Two protons and six neutrons in the 0g9/2 shell with J = 0 and J = 1 pairing: bounds on the lowest I = 12, T = 2 level

Two protons and six neutrons occupy one j = 9/2 orbit, a finite basis of 20 states, as in the simplest model of ⁸⁸Mo on a ⁸⁰Zr core. In MeV,
H = −n₀ − 0.5 n₁,
where n_J counts the pairs of angular momentum J = 0, …, 9 (isospin 1 for even J, 0 for odd). Bound E, the lowest of the 27 levels with total spin I = 12 and isospin T = 2.

Bounds are rounded outwards (lower ones down, upper ones up). Gaps and percentages come from the printed numbers.

⟨H⟩ depends only on the mean n_J ≥ 0, so minimizing it under any conditions that every state obeys bounds E from below. There are 8·7/2 = 28 pairs, so E ≥ 28·(−1) = −28. Written as a sum over pairs, T² fixes Y = n₀ + n₂ + n₄ + n₆ + n₈ at T(T + 1)/2 + 3·8·6/8 = 21. Likewise I² fixes X = 2 n₁ + 6 n₂ + 12 n₃ + 20 n₄ + 30 n₅ + 42 n₆ + 56 n₇ + 72 n₈ + 90 n₉ at I(I + 1) + 8·6·j(j + 1) = 156 + 1188 = 1344. These sum rules give −11.09, at n₀ = 133/12, n₈ = 119/12 and n₉ = 7.

The square of the rank-k multipole operator (k = 2, …, 9) can't be negative. Recoupled into pairs, it is G_k = 8 + 2 Σ R_k(J) n_J ≥ 0, with R_k(J) = −10(−1)^J{9/2 9/2 J; 9/2 9/2 k} (a 6j symbol). The isovector one (k ≥ 1) is G′_k = 24 + 2 (Σ_(J even) − 3 Σ_(J odd)) R_k(J) n_J ≥ 0. The SO(5) quasi-spin Casimir gives n₀ = [(8 − v)(18 − v)/4 + t(t + 1) − 6]/10 at seniority v and reduced isospin t. State counting allows (v, t) = (4, 2), (4, 1), (4, 0), (6, 2) and (6, 1), with n₀ = 7/5, 1, 4/5, 3/5 and 1/5, so 1/5 ≤ n₀ ≤ 7/5.

Of these 19 inequalities the minimum violates eight. Each step imposes the violated one that raises the bound most. Only the closest runners-up are named, and bounds come from the unrounded minima.
1. G₅ = 8 − (858 n₀ + 338 n₁ − 247 n₂ − 387 n₃ − 17 n₄ + 339 n₅ + 104 n₆ − 376 n₇ + 204 n₈ − 36 n₉)/429 is −18.3 there. Imposing G₅ ≥ 0 gives E ≥ −4.90, at n₀ ≈ 4.89, n₂ ≈ 3.15, n₇ = 7 and n₈ ≈ 12.96. In its place, n₀ ≤ 7/5 would give −4.90, G₃ (which was −20) would give −6.46 and G₇ (which was −15) would give −7.12.
2. Imposing n₀ ≤ 7/5 gives E ≥ −3.25, at n₀ = 7/5, n₁ ≈ 3.70, n₂ ≈ 3.93, n₇ ≈ 3.30 and n₈ ≈ 15.67. In its place, G₃ (which was −20) would give −3.51, G₉ (which was −5.2) would give −4.19 and G′₅ (which was −8.5) would give −4.64.
3. G₃ = 8 − (6006 n₀ + 4550 n₁ + 2093 n₂ − 555 n₃ − 2429 n₄ − 2709 n₅ − 1120 n₆ + 1568 n₇ + 2940 n₈ − 1764 n₉)/3003 is −20.2 there. Imposing G₃ ≥ 0 gives E ≥ −2.52, at n₀ = 7/5, n₁ = 123/55, n₂ = 228/77, n₆ ≈ 10.17, n₈ ≈ 6.47 and n₉ = 262/55. In its place, G′₄ (which was −5.0) would give −3.09.
4. G₆ = 8 + (858 n₀ + 130 n₁ − 416 n₂ − 160 n₃ + 328 n₄ + 104 n₅ − 365 n₆ + 247 n₇ − 75 n₈ + 9 n₉)/429 is −1.1 there. Imposing G₆ ≥ 0 gains nothing, but moves the minimum to n₀ = 7/5, n₁ = 123/55, n₂ ≈ 2.85, n₄ ≈ 0.546, n₆ ≈ 9.47, n₈ ≈ 6.74 and n₉ = 262/55.
5. G′₂ = 24 + (66 n₀ − 174 n₁ + 43 n₂ − 69 n₃ + n₄ + 57 n₅ − 32 n₆ + 96 n₇ − 12 n₈ − 108 n₉)/33 is −8.5 there. Imposing G′₂ ≥ 0 gains nothing, but moves the minimum to n₀ = 7/5, n₁ = 123/55, n₂ = 8/11, n₆ = 25/2, n₇ ≈ 2.28, n₈ ≈ 6.37 and n₉ ≈ 2.49.
6. G₇ = 8 − (43758 n₀ − 5746 n₁ − 21216 n₂ + 11424 n₃ + 11288 n₄ − 19176 n₅ + 12597 n₆ − 4603 n₇ + 927 n₈ − 81 n₉)/21879 is −0.49 there. Imposing G₇ ≥ 0 gains nothing, but moves the minimum to n₀ = 7/5, n₁ = 123/55, n₂ = 8/11, n₄ ≈ 1.73, n₆ ≈ 9.91, n₇ = 65/34, n₈ ≈ 7.23 and n₉ ≈ 2.85.
Now all 19 hold, and G₆ is no longer tight. The linear program's multipliers give a certificate, in which no term after the first is negative in this sector. Using Σ n_J = 28,
H = −277/110 + (13/126) n₃ + (65/198) n₅ + (13/72) G₅ + (31/66) (7/5 − n₀) + (13/360) G₃ + (7/33) (Y − 21) + (1/330) (X − 1344) ≥ −277/110.
Leaving out one group at a time, the linear program falls to −3.54 without the odd-rank G_k and to −3.00 without seniority, and can spare the G′_k or the even-rank G_k.

Trial states in this sector bound E from above. One of greatest G₂, with n_J ≈ 0.68, 0.62, 3.08, 0.74, 3.83, 0.80, 4.69, 1.32, 8.71, 3.52, gives E ≤ −0.99. The best I = 12, T = 2 vector in 94 determinants (30 ms), with n_J ≈ 1.38, 0.74, 1.79, 0.48, 3.53, 0.98, 5.81, 1.79, 8.49, 3.01, gives E ≤ −1.75. The best vector's excess of 0.77 MeV over −2.52 comes from the certificate's terms (multiplier times value in the unrounded state), led by (13/72)·1.86 for G₅ (44%), (65/198)·0.981 for n₅ (42%), (13/126)·0.484 for n₃ (6%) and (13/360)·1.38 for G₃ (6%).

For O of the form a†a†a† (T1) or a†a†a (T2), the three-body terms of O†O + OO† ≥ 0 cancel, which leaves 49 matrix conditions on the n_J, of size ≤ 10. Another minimum of the linear program violates 26, above all T2 at rank 1/2 and isospin 1/2. With all 49, a minimum (uncertified) has n_J ≈ 1.40, 1.10, 2.22, 0.00, 3.39, 0.48, 6.30, 1.76, 7.69, 3.66.
conditions | E ≥ | gap | time
sum rules | −11.09 | 857% | <1 ms
linear program | −2.52 | 71% | 3 ms
+ T1 | −2.50 | 69% | 30 ms
+ T2 | −1.96 | 19% | 60 ms
Gaps to the upper bound are shares of the 1.09 MeV of binding below −0.66, the mean energy of all T = 2 states. So −1.96 ≤ E ≤ −1.75 MeV, with the lower bound from the T2 row, whose own certificate isn't printed.

Adding ⟨H⟩ ≤ −1.75 and extremizing each n_J encloses its mean in the true lowest state.
J | linear program | + T1, T2
0 | 0.28 to 1.40 | 1.11 to 1.40
1 | 0.70 to 2.93 | 0.70 to 1.28
2 | 0.00 to 5.10 | 0.77 to 3.11
3 | 0.00 to 3.16 | 0.00 to 1.09
4 | 0.00 to 9.75 | 1.74 to 6.20
5 | 0.00 to 2.34 | 0.12 to 1.45
6 | 0.00 to 13.00 | 3.28 to 9.32
7 | 0.00 to 5.33 | 0.88 to 3.29
8 | 4.20 to 11.71 | 6.39 to 9.49
9 | 0.52 to 5.35 | 2.11 to 4.16
An average state of this isospin has n₀ = 7/15, so the lowest one has at least 2.3 times as many J = 0 pairs.